Boundary terms in a cluster bound for the Hubbard model on a chain with pentagons and four sites per cell at n = 1

Spin-½ electrons move on an infinite one-dimensional lattice with sites A, B, C and D in each cell. Each cell's bonds, with the far end's cell offset in brackets, are of four types:
  α: A–C
  β: A–D, A–D(1)
  γ: B–C
  δ: C–C(1)
Coordination numbers are 3 for A, 1 for B, 4 for C, and 2 for D.

  H = −Σ_bonds t T_ij + Σ_sites U d_i,

with T_ij = Σ_σ (c†_iσ c_jσ + h.c.), n_i = n_i↑ + n_i↓ and d_i = n_i↑ n_i↓. Here t = 1 and U = 4. There is n = 1 electron per site, and e is the ground-state energy per site.

Take the cluster A0 B0 C0 C1 D1, with sites numbered 1 to 5 in that order. Sites are named by position, so B1 is site B of cell 1. Which equalities between the means of equivalent operators raise its lower bound on e most, starting from equal weights?

Bounds are rounded outwards (lower ones down, upper ones up). Gaps and percentages come from the printed numbers.

Averaging a ground state over the lattice's symmetries keeps its energy and gives equivalent terms equal means. So if a cluster operator h has the same total coefficient, for each type of term, as one cell of H − μ Σ n_i, then 4e − 4μ = ⟨h⟩, which is at least the lowest level λ of h over all sectors of particle number and Sᶻ. Each bound has its own best μ, and a cluster's means refer to a mixture of the lowest states of h with the right density. The cluster has the bonds α 13, β 15, γ 23, δ 34. Equal weights give
  h = −(T_13 + T_23 + T_34) − 2 T_15 + 4(d_1 + d_2 + d_5) + 2(d_3 + d_4) − μ[(n_1 + n_2 + n_5) + 0.5(n_3 + n_4)],
and e ≥ −1.0926 at μ ≈ 2.00. The largest sector has 100 states. Some of the means that should agree are (uncertified)
  d_3 0.164, d_4 0.117.

Upper bounds come from trial states. Uncorrelated sites, filled at random so as to minimize just the on-site terms, have energy 0. A Hartree–Fock state in a doubled cell (local spins up to 0.44, hardly any net spin) gives e ≤ −0.5298. Matrix-product states of bond dimension 16, 40 and 100 give e ≤ −0.6068, −0.6288 and −0.6339. A gap is the distance from a lower bound to −0.6339, relative to the energy 0.6339 gained over the uncorrelated sites.

If operators F and G are equivalent in the lattice, a multiple of F − G may be added to h, and the best one forces ⟨F⟩ = ⟨G⟩. We write S_i for the spin at i, X_ij = Σ_σ (c†_iσ c_jσ + h.c.) n_i,−σ, Y_ij = Σ_σ (c†_iσ c_jσ + h.c.)(n_i,−σ − n_j,−σ)², S_ij = ½ c†_i σ c_j + h.c. (σ being the Pauli matrices) and R_kij = c†_k↑ c†_k↓ (c_i↓ c_j↑ + c_j↓ c_i↑) + h.c. For the five types of operator whose means disagree most, among simple ones on up to three orbitals, imposing just the most violated relation gives
  n_4 T_35 − n_3 T_45, with mean 0.454: e ≥ −1.0794;
  T_35 − T_45, with mean 0.352: e ≥ −1.0784;
  X_35 − X_45, with mean 0.241: e ≥ −1.0776;
  Y_35 − Y_45, with mean 0.192: e ≥ −1.0831;
  S_4·S_35 − S_3·S_45, with mean 0.175: e ≥ −1.0789.
Each step below makes such trials and keeps the best, reoptimizing all coefficients. An arrow is a translation, and ~ another symmetry.
step | F | G | their sites | ⟨F⟩, ⟨G⟩ before | both after | lower bound | its rise as a share of the starting gap
1 | X_35 | X_45 | C0 D1 ~ C1 D1 | 0.065, −0.176 | −0.026 | −1.0776 | 3.3%
2 | d_3 | d_4 | C0 → C1 | 0.181, 0.096 | 0.142 | −1.0717 | 1.3%
3 | n_4 | n_3 | C1 → C0 | 1.036, 0.964 | 0.994 | −1.0607 | 2.4%
4 | X_53 | X_54 | D1 C0 ~ D1 C1 | −0.060, −0.166 | −0.094 | −1.0549 | 1.3%
5 | R_345 | R_435 | C0 C1 D1 ~ C1 C0 D1 | −0.035, −0.076 | −0.049 | −1.0536 | 0.3%
6 | n_4 S_3·S_5 | n_3 S_4·S_5 | C1 C0 D1 ~ C0 C1 D1 | 0.014, −0.016 | −0.00001 | −1.0529 | 0.2%
7 | Y_45 | Y_35 | C1 D1 ~ C0 D1 | −0.071, −0.086 | −0.080 | −1.0527 | 0.04%
8 | S_4·S_35 | S_3·S_45 | C1 C0 D1 ~ C0 C1 D1 | 0.082, 0.075 | 0.079 | −1.0526 | 0.02%

At step 2 the largest mismatch, 0.124 between n_4 T_35 and n_3 T_45, would have gained 0.0018, against 0.0059 for the one kept. Steps 1, 4, 5, 6, 7 and 8 bring in operators that h did not contain. Rounded to three decimals, the final certificate, at μ = 1.698, adds to h
  0.247(X_35 − X_45) + 2.656(d_3 − d_4) + 1.172(n_4 − n_3) + 0.266(X_53 − X_54) + 0.406(R_345 − R_435) + 0.182(n_4 S_3·S_5 − n_3 S_4·S_5) + 0.112(Y_45 − Y_35) + 0.108(S_4·S_35 − S_3·S_45).
With 0, 1, 2, … electrons the lowest levels are about 0.00, −4.08, −7.37, −9.41, −11.003, −11.002, −11.002, −9.24, −6.76, −2.62, 2.42. The proved minimum gives e ≥ [−11.0027 + 1.698 × 4]/4 ≥ −1.0527. A separate certificate, not shown, has less rounded coefficients, and its own minimum over all particle numbers gives −1.0526.

Optimizing the weights of H's terms imposes 2 relations and gives −1.0767. Whole families, with P_ij = c†_i↑ c†_i↓ c_j↓ c_j↑ + h.c., add to that:
family | more relations | lower bound | share of that gap closed
+ X_ij | 3 | −1.0548 | 4.9%
+ T_ij | 1 | −1.0561 | 4.7%
+ n_k T_ij | 1 | −1.0567 | 4.5%
+ d_k T_ij | 1 | −1.0576 | 4.3%
+ Y_ij | 1 | −1.0618 | 3.4%
+ R_kij | 1 | −1.0626 | 3.2%
+ S_k·S_ij | 1 | −1.0649 | 2.7%
+ P_ij | 1 | −1.0705 | 1.4%
+ S_i·S_j | 1 | −1.0746 | 0.5%
+ n_k S_i·S_j | 1 | −1.0747 | 0.5%
+ n_i n_j | 1 | −1.0762 | 0.1%
+ n_i d_j | 3 | −1.0763 | 0.1%
+ the families on up to two orbitals together | 12 | −1.0535 | 5.2%
+ the families on up to three orbitals together | 18 | −1.0522 | 5.5%
The first eight families' largest mismatches at the optimized weights are X_35 0.025 against X_45 −0.220; T_35 0.00001 against T_45 −0.440; n_4 T_35 0.167 against n_3 T_45 −0.440; d_4 T_35 0.083 against d_3 T_45 −0.079; Y_35 0.00001 against Y_45 −0.248; R_345 0.00002 against R_435 −0.167; S_4·S_35 0.156 against S_3·S_45 0.00002; P_45 0.019 against P_35 −0.003.
The families d_i d_j and d_k S_i·S_j, with two relations in all, gain next to nothing alone and have no row. The last row took 0.3 s from a warm start, and the eight chosen relations reach 99.0% of its gain over their starting point.

The gap 0.4183 of the best bound splits among the terms of H by the difference of their uncertified means:
term | coefficient per site | mean in the bound | in the best trial state | part of the gap
d_i on A | 1 | 0.1468 | 0.1222 | −0.0246
d_i on B | 1 | 0.0540 | 0.0722 | 0.0182
d_i on C | 1 | 0.1478 | 0.1315 | −0.0163
d_i on D | 1 | 0.1484 | 0.1019 | −0.0465
T_ij on α bonds | −0.25 | 0.2881 | 0.6033 | −0.0788
T_ij on β bonds | −0.5 | 1.7604 | 0.9359 | 0.4123
T_ij on γ bonds | −0.25 | 0.8712 | 1.2039 | −0.0832
T_ij on δ bonds | −0.25 | 1.5164 | 0.5676 | 0.2372

Result: −1.0522 ≤ e ≤ −0.6339, a gap of 66%. The lower bound comes from adding the families on up to three orbitals together, by a separate certificate that is not shown. The best mean-field energy found, −0.5298, is too high by 0.1041 to 0.5224.